Limits on short-range order in an alloy on the body-centred tetragonal lattice

The infinite body-centred tetragonal lattice consists of the integer points (x, y, z) with all three coordinates even or all odd, with metric R² = x² + y² + 3z². A fraction θ of the sites hold solute atoms (n = 1), and the rest host atoms (n = 0). Each symmetry class of pairs has a mean P = ⟨nᵢnⱼ⟩ and a Warren–Cowley parameter α = (P − θ²)/(θ − θ²).

class | R² | example | pairs per site
1 | 4 | (0,0,0) to (2,0,0) | 2
2 | 5 | (0,0,0) to (1,1,1) | 4
4 | 12 | (0,0,0) to (0,0,2) | 1

Bound α₄ from both sides, over all arrangements with (θ, α₁, α₂) = (1/2, −0.25, −0.2), (1/2, 0.5, 0.15) or (1/4, 0.8, −0.15).

An inequality that holds in every state of a small cluster can be averaged over all the cluster's symmetry images. That makes it a linear constraint on the moments (θ, P₁, P₂, P₄) in any configuration, periodic or not. Below, a, b, c, … are the values on a cluster's sites, in order, and brackets give the classes of their pairs. Coexisting domains of periodic structures attain any weighted mean of their moments.

For (1/2, −0.25, −0.2), P = (1 + α)/4.
Trivially P₁ ≥ 0, so α₁ ≥ −1. Let I be solute atoms only where x − y ≡ 0 mod 4 (2-site cell, space group Cmmm), with moments (1/2, 0, 1/4, 1/2). Pure I attains it.
On the pair a (0,0,0), b (2,0,0) [in class 1], L₁ = ⟨b(1−a)⟩ = θ − P₁ ≥ 0.
P₁ = θ − L₁ ≤ 1/2, so α₁ ≤ 1. Let II be the pure host, with moments (0, 0, 0, 0). Let III be the pure solute, with moments (1, 1, 1, 1). The mixture (1/2) II + (1/2) III attains it.

Now fix α₁ = −0.25, so that P₁ = 3/16.
On the triangle a (0,0,0), b (2,0,0), c (1,1,1) [ab in class 1; ac, bc in 2], the integer N = a+b+c has ⟨N⟩ = 3θ and ⟨N²⟩ = 3θ + 2P₁ + 4P₂, so (N−1)(N−2) ≥ 0 gives L₂ = 1 − 3θ + P₁ + 2P₂ ≥ 0.
P₂ = (3θ + L₂ − 1 − P₁)/2 ≥ 5/32, so α₂ ≥ −3/8. Let IV be solute atoms only where x ≡ 0 mod 2 (2-site cell, space group P4/mmm), with moments (1/2, 1/2, 0, 1/2). The mixture (5/8) I + (3/8) IV attains it.
On the sites of L₂, (a+b−c)(a+b−c−1) ≥ 0 gives L₃ = θ + P₁ − 2P₂ ≥ 0.
P₂ = (θ + P₁ − L₃)/2 ≤ 11/32, so α₂ ≤ 3/8. The mixture (3/16) II + (5/8) I + (3/16) III attains it.

Now fix α₂ = −0.2, so that P₁ = 3/16 and P₂ = 1/5.
On (0,0,0), (1,1,1), (0,0,2) [ab, bc in 2; ac in 4], (a+b+c−1)(a+b+c−2) ≥ 0 gives L₄ = 1 − 3θ + 2P₂ + P₄ ≥ 0.
P₄ = 3θ + L₄ − 1 − 2P₂ ≥ 1/10, so α₄ ≥ −3/5. Let V be solute atoms only where x + y + z ≡ 0, 1 mod 4 (4-site cell, space group I4₁/amd), with moments (1/2, 0, 1/4, 0). Let VI be solute atoms only where z ≡ 0, 1 mod 4 (4-site cell, space group P4/nmm), with moments (1/2, 1/2, 1/4, 0). The mixture (5/8) V + (1/5) IV + (7/40) VI attains it.
On (0,0,0), (0,0,2) [in class 4], L₅ = ⟨b(1−a)⟩ = θ − P₄ ≥ 0.
P₄ = θ − L₅ ≤ 1/2, so α₄ ≤ 1. The mixture (7/160) II + (5/8) I + (23/80) IV + (7/160) III attains it. These bounds on α₄ span 80% of a lone pair's range, −1 to 1.

For (1/2, 0.5, 0.15), P = (1 + α)/4, so P₁ = 3/8 and P₂ = 23/80.
On the sites of L₄, (a−b+c)(a−b+c−1) ≥ 0 gives L₆ = θ − 2P₂ + P₄ ≥ 0.
P₄ = 2P₂ + L₆ − θ ≥ 3/40, so α₄ ≥ −7/10. The mixture (3/40) II + (1/4) V + (3/5) VI + (3/40) III attains it.
P₄ = θ − L₅ ≤ 1/2, so α₄ ≤ 1. The mixture (9/40) II + (1/4) I + (3/10) IV + (9/40) III attains it. These bounds on α₄ span 85% of a lone pair's range, −1 to 1.

For (1/4, 0.8, −0.15), P = (1 + 3α)/16, so P₁ = 17/80 and P₂ = 11/320.
Trivially P₄ ≥ 0, so α₄ ≥ −1/3. Let VII be solute atoms only where x + y + z ≡ 0 mod 4 (4-site cell, space group I4/mmm), with moments (1/4, 0, 0, 0). Let VIII be solute atoms only where z ≡ 0 mod 3 (3-site cell, space group I4/mmm), with moments (1/3, 1/3, 0, 0). The mixture (9/32) II + (3/20) VII + (69/160) VIII + (11/80) VI attains it.
P₄ = θ − L₅ ≤ 1/4, so α₄ ≤ 1. The mixture (33/64) II + (3/40) I + (63/160) IV + (1/64) III attains it. These bounds on α₄ span 100% of a lone pair's range, −1/3 to 1.

The searches whose results were kept took 0.02 s, with candidate clusters and inequalities already listed.